Choosing moments to bound the energy of an open chain of 13 sites in the attractive Hubbard model

The 13 sites have one orbital each, and the 12 bonds are 1–2–…–13. The Hamiltonian is H = −t Σ hᵢⱼ + U Σ nᵢ↑nᵢ↓, where hᵢⱼ = Σσ (c†ᵢσ cⱼσ + h.c.) hops along a bond. Here t = 1 and U = −2, so energies are in units of t.

E₀ is the lowest energy of this finite lattice model with 13 electrons. Which of 10 families of constraints raise a lower bound on it most cheaply?

Bounds are rounded outwards (lower ones down, upper ones up). Unless stated otherwise, gaps and percentages come from the printed numbers.

The one-electron levels are ±1.950, ±1.802, ±1.564, ±1.247, ±0.868, ±0.445 and 0, so 13 free electrons leave an open shell, with one in the orbital at 0, at a total of −15.75. With the interaction, the best determinant found gives E₀ ≤ −22.233, and a matrix-product state of bond dimension 200 gives E₀ ≤ −23.157. Their difference, 0.924, serves as the correlation energy.

A ground state chosen with total Sᶻ = ½ makes the matrix ⟨A†B⟩ positive semidefinite for A, B in any list of operators, and has ⟨A†(Σnᵢ − 13)⟩ = ⟨A†(Sᶻ − ½)⟩ = 0, so the least ⟨H⟩ under these conditions is a lower bound. The first list has 1, cᵢσ, nᵢ, nᵢ↑nᵢ↓, cᵢ↑cᵢ↓, the spins Sᵢ and their adjoints. Averaging over particle–hole conjugation and the symmetry (1↔13, 2↔12, 3↔11, 4↔10, 5↔9, 6↔8) leaves 344 unknown moments, and the bound is −27.751, which up to rounding is the free value plus U for six pairs. No state has the optimal moments found. They make site 2 empty, single and double with probabilities p₀ = 0.500, p₁ = 0.000 and p₂ = 0.500, for which Cauchy–Schwarz limits √(⟨h₁₂⟩² + ⟨h₂₃⟩²) to √(8p₁)(√p₀ + √p₂) = 0.00, yet they have √(1.676² + 1.040²) = 1.97.

At site 2 the equations of motion are
  [c₂↑, H] = −c₁↑ − c₃↑ − 2n₂↓c₂↑,
  [n₂↓c₂↑, H] = −2n₂↓c₂↑ − (n₂↓c₁↑ − S⁻₂c₁↓ + c†₁↓c₂↑c₂↓) − (n₂↓c₃↑ − S⁻₂c₃↓ + c†₃↓c₂↑c₂↓).
They suggest some of these 10 candidates, each taken together with adjoints, spin-rotated images and i ↔ j:
- Hubbard operators: nᵢ↓cᵢ↑ on the 13 sites
- singlet pairs: cᵢ↑cⱼ↓ − cᵢ↓cⱼ↑ on the 12 bonds
- triplet pairs: cᵢ↑cⱼ↑ on the 12 bonds
- spin-dressed electrons: Sᶻᵢcⱼ↑ + S⁻ᵢcⱼ↓ on the 12 bonds
- pair-dressed holes: c†ⱼ↓cᵢ↑cᵢ↓ on the 12 bonds
- spin-3/2 operators: S⁺ᵢcⱼ↓ on the 12 bonds
- spin twists: Sᵢ×Sⱼ on the 12 bonds
- distant spin dressings: Sᶻᵢcₖ↑ + S⁻ᵢcₖ↓ on the 11 pairs i, k two bonds apart
- distant pairs: cᵢσ cₖσ′ on the 11 pairs i, k two bonds apart
- three-site density matrices: ρ ⪰ 0 on the 11 connected triples

Each round tries every candidate left. The table gives the share of the remaining gap that it closes, and in brackets the moments that it adds. Of those that close at least 2% and a third of the round's largest share, the best per added moment is kept. A row ends when its family is kept, and too large means over 3500 moments. Nothing tried in round 6 reaches 2%, so we stop there. Figures for sets whose bounds aren't printed use unrounded values.

candidate | round 1 | round 2 | round 3 | round 4 | round 5 | round 6
Hubbard operators | 85% (120)
singlet pairs | 0% (36) | 0% (36) | 0% (30) | 0% (30) | 0% (30) | 0.2% (30)
triplet pairs | 0% (150) | 0% (138) | 0% (115) | 0% (115) | 0% (115) | 0% (115)
spin-dressed electrons | 49% (294) | 13% (408) | 32% (335)
pair-dressed holes | 0% (272) | 16% (392) | 24% (335) | 24% (555) | 22% (755)
spin-3/2 operators | 0.1% (432) | 0.4% (546) | 13% (450) | 6% (670) | 6% (860) | too large
spin twists | 0% (144) | 0% (144) | 2% (115) | 0% (115) | 0.3% (115) | 0% (115)
distant spin dressings | 0% (249) | 23% (353) | 26% (331) | 26% (561)
distant pairs | 0% (162) | 0% (151) | 0% (145) | 0% (145) | 0% (140) | 0% (130)
three-site density matrices | 77% (518) | 35% (483)

round | added | moments | largest block | seconds for the kept set | E₀ ≥ | gap/correlation energy
1 | Hubbard operators | 464 | 14 | 0.1 | −23.829 | 73%
2 | three-site density matrices | 947 | 14 | 1 | −23.593 | 47%
3 | spin-dressed electrons | 1282 | 26 | 1.6 | −23.454 | 32%
4 | distant spin dressings | 1843 | 37 | 4.7 | −23.378 | 24%
5 | pair-dressed holes | 2598 | 49 | 11 | −23.329 | 19%

The distant spin dressings work together with the Hubbard operators: they raise the bound by under 0.001 in round 1, but by 0.156 in round 2. Once the Hubbard operators are in, the gain from three-site density matrices falls from 3.533 to 0.236. Leaving one family out of the final set multiplies its gap by 3.0 (Hubbard operators), 1.76 (three-site density matrices), 1.49 (spin-dressed electrons), 1.31 (distant spin dressings) and 1.28 (pair-dressed holes).

Here are some uncertified moments of the optima found, beside the symmetry-averaged trial state's. Spin correlations are left out where the energy needn't fix them yet.

moment | round 1 | round 2 | round 5 | trial state
⟨n₁↑n₁↓⟩ | 0.387 | 0.373 | 0.364 | 0.351
⟨n₂↑n₂↓⟩ | 0.331 | 0.326 | 0.326 | 0.325
⟨n₃↑n₃↓⟩ | 0.358 | 0.338 | 0.325 | 0.317
⟨n₄↑n₄↓⟩ | 0.347 | 0.323 | 0.323 | 0.317
⟨n₅↑n₅↓⟩ | 0.352 | 0.338 | 0.326 | 0.309
⟨h₁₂⟩ | 1.484 | 1.451 | 1.490 | 1.549
⟨h₂₃⟩ | 1.064 | 1.093 | 1.026 | 0.968
⟨h₃₄⟩ | 1.234 | 1.285 | 1.306 | 1.341
⟨h₄₅⟩ | 1.159 | 1.167 | 1.133 | 1.104
⟨h₅₆⟩ | 1.192 | 1.206 | 1.216 | 1.256
⟨S₁·S₂⟩ | – | −0.142 | −0.150 | −0.158
⟨S₂·S₃⟩ | – | −0.091 | −0.077 | −0.070
⟨S₃·S₄⟩ | – | −0.114 | −0.113 | −0.120
⟨S₄·S₅⟩ | – | −0.101 | −0.088 | −0.086

The mean occupations per one-electron orbital, each rounded on its own, are:

level | round 1 | round 2 | round 5 | trial state
−1.950 | 1.980 | 1.971 | 1.953 | 1.957
−1.802 | 1.968 | 1.951 | 1.952 | 1.952
−1.564 | 1.952 | 1.958 | 1.948 | 1.945
−1.247 | 1.925 | 1.957 | 1.940 | 1.933
−0.868 | 1.854 | 1.897 | 1.910 | 1.913
−0.445 | 1.615 | 1.718 | 1.765 | 1.873
0.000 | 1.000 | 1.000 | 1.000 | 1.000
0.445 | 0.385 | 0.282 | 0.235 | 0.127
0.868 | 0.146 | 0.103 | 0.090 | 0.087
1.247 | 0.075 | 0.043 | 0.060 | 0.067
1.564 | 0.048 | 0.042 | 0.052 | 0.055
1.802 | 0.032 | 0.049 | 0.048 | 0.048
1.950 | 0.020 | 0.029 | 0.047 | 0.043

With the multipliers checked in interval arithmetic, the families kept give −23.329 ≤ E₀ ≤ −23.157. For other values of U, here is the bracket with the first list and Hubbard operators, and the share of it that one more family closes.

U | −8 | 1 | 2 | 4 | 8 | 16
E₀ ≤ | −53.626 | −12.792 | −10.367 | −7.051 | −4.027 | −2.099
E₀ ≥ | −55.458 | −13.019 | −10.976 | −8.127 | −5.083 | −2.775
singlet pairs | 0% | 0% | 0% | 0% | 0% | 0%
triplet pairs | 0% | 0% | 0% | 0% | 0% | 0%
spin-dressed electrons | 11% | 50% | 53% | 52% | 52% | 54%
pair-dressed holes | 24% | 11% | 9% | 7% | 5% | 3%
spin-3/2 operators | 0.1% | 2% | 1% | 1% | 1% | 0.5%
spin twists | 0% | 0% | 0% | 0% | 0% | 0%
distant spin dressings | 11% | 39% | 33% | 27% | 18% | 8%
distant pairs | 0% | 0% | 0% | 0% | 0% | 0%
three-site density matrices | 68% | 14% | 22% | 32% | 50% | 67%